Gap of a deformed AKLT model on a decorated square lattice

Put a spin 2 on each vertex of degree 4 of the square lattice (the hubs), and 2 spins 1 along each edge. Ω is the valence-bond state with one spin-½ singlet on each bond, and with its amplitudes multiplied by √6/3 for each spin 1 in the state Sᶻ = 0. H sums, over neighbouring pairs, the projector on their states that never occur in Ω, which is its unique ground state. Bound the gap Δ on all large tori.

All bounds and ranges are rounded outwards (lower limits down, upper ones up). The percentage width comes from the printed bounds.

A star is a hub with ℓ sites on each leg. Its zero-energy states are labelled by a free spin ½ at the end of each leg. Their Gram matrix is the hub's symmetrizer, with each site multiplying its leg's σᶻ by −1/2 and σˣ, σʸ by −1/4. Normalized to mean 1, it has the eigenvalues
ℓ = 1: 123/160 (×2), 27/32 (×3), 151/160 (×6), 161/160 (×1), 179/160 (×2), 121/80 (×2)
ℓ = 2: 7815/8192 (×2), 7857/8192 (×3), 0.9694 (×1), 2041/2048 (×6), 1.007 (×2), 1441/1280 (×2)

Neighbouring stars share 2ℓ − 2 sites. Let δ be the cosine of the least nonzero angle between their zero-energy spaces, which such Gram matrices determine. The projectors P on the stars' excited states obey {P,P′} ≥ −δ(P + P′), and other pairs commute. So ΣP has a gap of at least 1 − 4δ:
ℓ | shared sites b | (1/2)ᵇ, for comparison | δ ≤ | 1 − 4δ ≥ | seconds, including any work on the star's gap below
2 | 2 | 0.250 | 0.249 | 0.004 | 0.3

The star with ℓ = 1 can be diagonalized. Its lowest sectors:
Sᶻ | states | zero modes | next level ≥
0 | 71 | 6 | 0.2555
1 | 65 | 4 | 0.2267
2 | 50 | 1 | 0.1594
3 | 31 | 0 | 0.092
4 | 15 | 0 | 0.5609
Longer legs are glued on one at a time, each sharing one site with the star. Parts with gaps e and e′, whose zero-energy spaces meet at cosine d, have a joint gap of at least [e + e′ − √((e − e′)² + 4ee′d²)]/2. A star's terms add up to at least eP, and no bond lies in more than two stars, so H ≥ (e/2)ΣP.
For ℓ = 2, a leg has e′ ≥ 0.9999. The steps have d ≤ 0.556, 0.526, 0.504, 0.486 and leave e ≥ 0.0616, 0.0437, 0.0322, 0.0244. So Δ ≥ 0.0244 × 0.004/2 ≥ 0.0000488.

Upper bound. Act on Ω with Σ(−1)ⁱuᵢOᵢ over the spins 1 of one edge, which by symmetry gives a state orthogonal to it. On that edge and its two hubs, Ω is an unknown mixture within 16 zero-energy states, so the trial energy lies between the extreme eigenvalues of a problem of that size:
O | u | trial energy
Sᶻ | 1, 1 | 0.212 to 0.466
S⁺ | 1, 1 | 0.415 to 0.749

So the model is gapped, with 0.0000488 ≤ Δ ≤ 0.466, a width of 99.99% of the upper bound.